The size of the ground state of a sum of two powers, from energies alone

In the continuum in three dimensions, H = −∇² + V(r) (ħ = 1, mass ½), with V(r) = r^(3/2) − 1/√r. Without its wavefunction, bound the ground state's kinetic energy ⟨T⟩, ⟨r²⟩, ⟨1/r⟩, the density at the origin, and the polarizability α, defined by the second-order shift −½αF² under a potential Fz. Each gap is relative to the middle of its interval.

Bounds are rounded outwards (lower ones down, upper ones up), and the least transition energy Δ is rounded down. Gaps and other percentages come from the printed numbers.

Validated node counts give 1.726977 < E < 1.726978 for the ground state, and put the lowest p level above 3.453917. So every dipole transition costs at least Δ = 1.72693. The Thomas–Reiche–Kuhn sum Σ(Eₙ − E)|⟨n|z|0⟩|² = 1 then gives ⟨r²⟩ ≤ 3/Δ ≤ 1.7372 and ⟨T⟩ ≥ 3Δ/4 ≥ 1.2951 (Bertlmann–Martin).

For any f, the ground-state energy E(δ) of H + δf is concave in δ, with slope ⟨f⟩ at 0. So ⟨f⟩ lies between (E(δ) − E)/δ and (E − E(−δ))/δ, which need only lower bounds on E(±δ) and the upper bound on E. A numerical wavefunction was used to choose the size of δ, but any δ gives valid bounds.

For f = T, which changes the mass:
δ | E(δ) above | lower | E(−δ) above | upper | gap
0.1 | 1.85406 | 1.270 | 1.59144 | 1.356 | 6.5%
0.02 | 1.753025 | 1.302 | 1.700593 | 1.320 | 1.4%
0.004 | 1.732213 | 1.3087 | 1.721728 | 1.3125 | 0.29%

For f = r², H − δf is unbounded below, which gives no upper bound:
δ | E(δ) above | lower
0.1 | 1.89321 | 1.662
0.02 | 1.761293 | 1.715
0.004 | 1.733887 | 1.7272

For f = 1/r:
δ | E(δ) above | lower | E(−δ) above | upper | gap
0.2 | 1.93978 | 1.064 | 1.50669 | 1.102 | 3.5%
0.04 | 1.770122 | 1.0786 | 1.683533 | 1.0862 | 0.70%
0.008 | 1.735630 | 1.0815 | 1.718312 | 1.0833 | 0.17%

For f = V′ = 0.5/r^(3/2) + 1.5√r:
δ | E(δ) above | lower | E(−δ) above | upper | gap
0.05 | 1.839838 | 2.2572 | 1.613970 | 2.2602 | 0.13%
0.01 | 1.749561 | 2.25830 | 1.704388 | 2.25900 | 0.031%
0.002 | 1.731494 | 2.2580 | 1.722460 | 2.2590 | 0.044%

From ⟨T⟩ ≤ 1.3125, Heisenberg's inequality gives ⟨r²⟩ ≥ 2.25/⟨T⟩ ≥ 1.7142, and its Coulomb version gives ⟨1/r⟩ ≤ √⟨T⟩ ≤ 1.1457. The first is exact for a Gaussian and the second for an exponential. At the uncertified true values, ⟨T⟩ ≈ 1.3107, ⟨r²⟩ ≈ 1.7304 and ⟨1/r⟩ ≈ 1.0823, these two inequalities miss by 0.80% and 5.8%, while the sum rule misses ⟨r²⟩ by 0.39% and ⟨T⟩ by 1.2%.

Altogether 1.7272 ≤ ⟨r²⟩ ≤ 1.7372. Since α = 2Σ|⟨n|z|0⟩|²/(Eₙ − E), Cauchy–Schwarz with the sum rule gives α ≥ ⟨r²⟩²/4.5 ≥ 0.6629 (Kirkwood), and replacing each denominator by Δ gives α ≤ 2⟨r²⟩/(3Δ) ≤ 0.6707. By Schwinger's identity, |ψ(0)|² = ⟨V′⟩/(4π) is between 0.179709 and 0.179766.

The same steps for other parameters, each with its own small δ:
- V = r^(3/2) − 0.2/√r has Δ = 1.5779 and 1.183 ≤ ⟨T⟩ ≤ 1.191, so 1.889 ≤ ⟨r²⟩ ≤ 1.902, which miss the uncertified 1.8984 by 0.50% and 0.19%. Concavity gives ⟨r²⟩ ≥ 1.894, so 0.797 ≤ α ≤ 0.804.
- V = r^(3/2) − 4/√r has Δ = 2.4085 and 1.806 ≤ ⟨T⟩ ≤ 1.921, so 1.171 ≤ ⟨r²⟩ ≤ 1.246, which miss the uncertified 1.2202 by 4.0% and 2.1%. Concavity gives ⟨r²⟩ ≥ 1.217, so 0.329 ≤ α ≤ 0.345.
- V = r^(3/2) − 15/√r has Δ = 6.4528 and 4.839 ≤ ⟨T⟩ ≤ 5.897, so 0.3815 ≤ ⟨r²⟩ ≤ 0.465, which miss the uncertified 0.42828 by 11% and 8.6%. Concavity gives ⟨r²⟩ ≥ 0.4263, so 0.0403 ≤ α ≤ 0.0481.